Partition function of an Ising spin glass on a random graph

Spins σ = ±1 on sites a to m have H = −ΣJσσ′ over 26 bonds.
J = 1: ad, ae, bg, bm, eg, fj, hk
J = −1: ah, bd, ci, fh, jl
J = 2: bi, cj, dh, di, dm, il, kl
J = −2: ab, cm, de, ef, fk, fl, gi
Bound ln Z at kT = 2.

Bounds are rounded outwards (lower ones down, upper ones up), and the gaps between them come from the printed numbers.

As a trial state, keep only the tree ab, bi, cj, cm, de, dh, di, dm, fk, gi, il, kl. Correlations multiply along it, with t₁ = tanh(1/2) = 0.46212 and t₂ = tanh(1) = 0.76159, so the other bonds' J⟨σσ⟩ are: ad via bi, −t₂³; ae via bid, t₂⁴; ah via bid, t₂⁴; bd via i, −t₂²; bg via i, −t₂²; bm via id, t₂³; ci via md, t₂³; ef via dilk, −2t₂⁵; eg via di, t₂³; fh via klid, t₂⁵; fj via klidmc, t₂⁷; fl via k, 2t₂²; hk via dil, t₂⁴; jl via cmdi, t₂⁵. Gibbs–Bogoliubov adds (2t₂³ + 3t₂⁴ + t₂⁷)/T to 13 ln 2 + 12 ln cosh(1), so ln Z ≥ 15.236. Retuning the tree's correlations gives 16.264, with di moving most, to 0.996.

If a random tree contains each bond with probability ρ, then H is the mean of tree models with couplings J/ρ, and convexity bounds ln Z from above. With the three trees
ab, ad, bg, bm, ci, de, fh, gi, hk, il, jl, kl
ae, ah, bd, bi, cm, dh, dm, eg, fj, fk, fl, il
ab, bi, cj, cm, de, dh, di, dm, ef, fl, gi, kl
equally likely, ln Z ≤ 13 ln 2 + (32/3) ln cosh(3/2) + (4/3) ln cosh(3) ≤ 21.215. Weighting all spanning trees by Π|J| makes ρ = |J| times the effective resistance: it runs from about 0.24 on bd to about 0.70 on cj. The unrounded values give 21.192.

Any n sites can hold Σρ ≤ n − 1, and within that limit the best ρ evens out |J|/ρ. The densest part is the whole graph, with Σ|J| = 40 for twelve tree bonds. So ln Z ≤ 13 ln 2 + 12 ln cosh(5/3) ≤ 21.114, whatever the signs.

Splitting Z by the relative signs of some spins merges them into one, which feels the sum of their fields. Each line bounds one branch's ln Z with its own best ρ, after any constant ΣJσσ′/T among the merged spins.
b = d: field −a − 2e + g + 2h + 4i + 3m; −1/2 + 12 ln 2 + ln cosh(2) + 9 ln cosh(5/3) + ln cosh(3/2) ≤ 19.0754
b = −d: field −3a + 2e + g − 2h − m; 1/2 + 12 ln 2 + 6 ln cosh(19/12) + 2 ln cosh(3/2) + 3 ln cosh(4/3) ≤ 18.2396
b = d = e: field −2f + 2g + 2h + 4i + 3m; −3/2 + 11 ln 2 + 2 ln cosh(2) + 4 ln cosh(7/4) + 3 ln cosh(5/3) + ln cosh(1/2) ≤ 16.267
b = d = −e: field −2a + 2f + 2h + 4i + 3m; 1/2 + 11 ln 2 + ln cosh(2) + 4 ln cosh(7/4) + 3 ln cosh(5/3) + ln cosh(3/2) + ln cosh(1) ≤ 18.111
b = −d = e: field −2a − 2f + 2g − 2h − m; 3/2 + 11 ln 2 + 7 ln cosh(3/2) + 3 ln cosh(4/3) ≤ 17.235
b = −d = −e: field −4a + 2f − 2h − m; −1/2 + 11 ln 2 + ln cosh(2) + 4 ln cosh(13/8) + 4 ln cosh(5/4) + ln cosh(1) ≤ 15.306
The table sums Z over these branches and those of further splits, giving each its own retuned tree for the lower bound. The spins are picked greedily for the upper bound, in an untimed search. Gaps are relative to ln Z − 13 ln 2, which by enumeration is 7.553.
spins merged | ln Z ≥ | ln Z ≤ | gap | time
bd | 16.344 | 19.436 | 41% | 0.1 s
bde | 16.459 | 18.603 | 28% | 0.2 s
bdeh | 16.488 | 17.797 | 17% | 0.4 s
bdehl | 16.519 | 17.263 | 9.9% | 0.6 s
bdehlg | 16.535 | 16.800 | 3.5% | 1 s
bdehlgc | 16.557 | 16.651 | 1.2% | 2 s
bdehlgcf | 16.564 | 16.565 | 0.013% | 0.3 s

Of nine rings of 3 bonds, ade, adh, bdi, bdm and bgi are frustrated; of 17 rings of 4 bonds, abde, abdh, abge, abid, abmd, aefh and defh are frustrated. Enumeration gives the levels −30 (×2), −26 (×10), −24 (×8), −22 (×14), … and ln Z = 16.564. Bethe's choice ρ = 1 gives 16.525, which the bounds already show to be too low. At other temperatures, without branching, ln Z is bounded as follows.
T | tree ≥ | exact | reweighted ≤
8 | 9.39 | 9.54 | 10.03
4 | 10.62 | 11.10 | 12.77
1 | 30.75 | 30.79 | 40.71
1/2 | 60.69 | 60.69 | 80.70